Free energy of the spin-½ XYZ model on the square lattice with two types of bond at T = 8

The infinite square lattice has sites A and B in each cell (x,y). With a bare letter meaning cell 0, the bonds of type 1 are the translates of A–A(0,1), A–B and B–B(0,1); those of type 2 are the translates of A–B(−1,0). Each site has Pauli matrices X, Y, Z, and H is the sum of XᵢXⱼ − 2 YᵢYⱼ + 3 ZᵢZⱼ over bonds of type 1 and (1/2) XᵢXⱼ − YᵢYⱼ + (3/2) ZᵢZⱼ over bonds of type 2. Bound f = −T ln tr e^(−H/T) per site.

Bounds are rounded outwards (lower ones down, upper ones up). Gaps and their scale Δ come from the printed numbers, and Δ is rounded up.

Cover the lattice with copies of a tile of N sites. The product of their Gibbs states gives Nf ≤ −T ln tr e^(−H_tile/T) + ⟨cut bonds⟩ (Gibbs–Bogoliubov).

The tile 1 = A, 2 = B has these levels.
even number of ↓: on ↑↑, ↓↓, [3, 3; 3, 3] gives 0, 6
odd number of ↓: on ↑↓, ↓↑, [−3, −1; −1, −3] gives −4, −2
The trace is e^(1/2) + e^(1/4) + 1 + e^(−3/4) ≈ 4.4051, and the cut bonds average zero, so f ≤ −5.9310.

The tile 1 = A(0,−1), 2 = B(0,−1), 3 = A, 4 = B, repeated by (1,0) and (0,2), has these levels.
even number of ↓: the characteristic polynomial has the factor E³ − 224E − 768, and the levels are −12.808, −12, −3.645, 0 (×3), 12, 16.452
odd number of ↓: −8, −4, 0 (×4), 4, 8
With them unrounded, the trace is e^(1.60) + e^(3/2) + e^(1) + e^(1/2) + e^(0.46) + … ≈ 23.71, so f ≤ −6.3317.

These are the bounds from the tiles found to keep the most squared coupling, with times that leave out that search.
N | bonds kept | f ≤ | time
2 | 1 of 4 | −5.9310 | <0.01 s
4 | 4 of 8 | −6.3317 | <0.01 s
6 | 7 of 12 | −6.4607 | <0.01 s
8 | 10 of 16 | −6.5255 | 0.02 s
10 | 13 of 20 | −6.5644 | 0.3 s

Now order the sites by y, then x, then letter. Give each a shield, a few earlier sites, and let h be its bonds to earlier sites. By strong subadditivity, f is at least the mean over sites of ⟨h⟩ − T[S(site and shield) − S(shield)]. Each term alone is at least −T ln λmax(R), where R is e^(−h/T) traced over the site.
A has the earlier neighbours B(−1,0), A(0,−1), and R has eigenvalues 2.048, 2.187, 2.350, 2.448. Its shield then grows by B(0,−1), A(1,−1), B(1,−1).
B has the earlier neighbours A, B(0,−1), and R has eigenvalues 2.000, 2.270, 2.605, 2.806. Its shield then grows by A(1,−1), B(1,−1), B(−1,0).
So −4 ln(2.448 × 2.806) gives f ≥ −7.71. The Markov entropy decomposition instead minimizes that mean over density matrices that agree wherever their images under H's symmetries overlap, with shields grown to k sites. Its gap to the best tiling's f ≤ −6.5644 is given relative to Δ = 1.34, the most that the best lower bound lets f lie below −T ln 2.
k | unknown averages | f ≥ | gap/Δ | time
2 | 15 | −7.3227 | 57% | 0.09 s
3 | 39 | −6.9760 | 31% | 0.1 s
4 | 204 | −6.8957 | 25% | 0.3 s
5 | 822 | −6.8799 | 24% | 6 s

These are some uncertified averages in the density matrices that attain those bounds.
average | k = 2 | k = 3 | k = 5
⟨XX⟩ on A, A(0,1) | −0.007 | −0.024 | −0.028
⟨YY⟩ on A, A(0,1) | 0.146 | 0.185 | 0.192
⟨ZZ⟩ on A, A(0,1) | −0.521 | −0.434 | −0.392
⟨XX⟩ on A, B | −0.006 | −0.010 | −0.024
⟨YY⟩ on A, B | 0.150 | 0.127 | 0.190
⟨ZZ⟩ on A, B | −0.523 | −0.487 | −0.415
⟨XX⟩ on A, B(−1,0) | −0.012 | −0.015 | −0.024
⟨YY⟩ on A, B(−1,0) | 0.109 | 0.077 | 0.090
⟨ZZ⟩ on A, B(−1,0) | −0.510 | −0.408 | −0.263

For comparison, the high-temperature series −T ln 2 − (91/8)T⁻¹ + (75/8)T⁻² + (2401/192)T⁻³ is no bound. It is set beside the bounds on f here.
T | k = 4 ≥ | tiles ≤ | series
32 | −22.529 | −22.457 | −22.527
16 | −11.773 | −11.628 | −11.762
8 | −6.896 | −6.564 | −6.796
4 | −5.439 | −4.599 | −4.835
2 | −5.341 | −4.140 | −3.167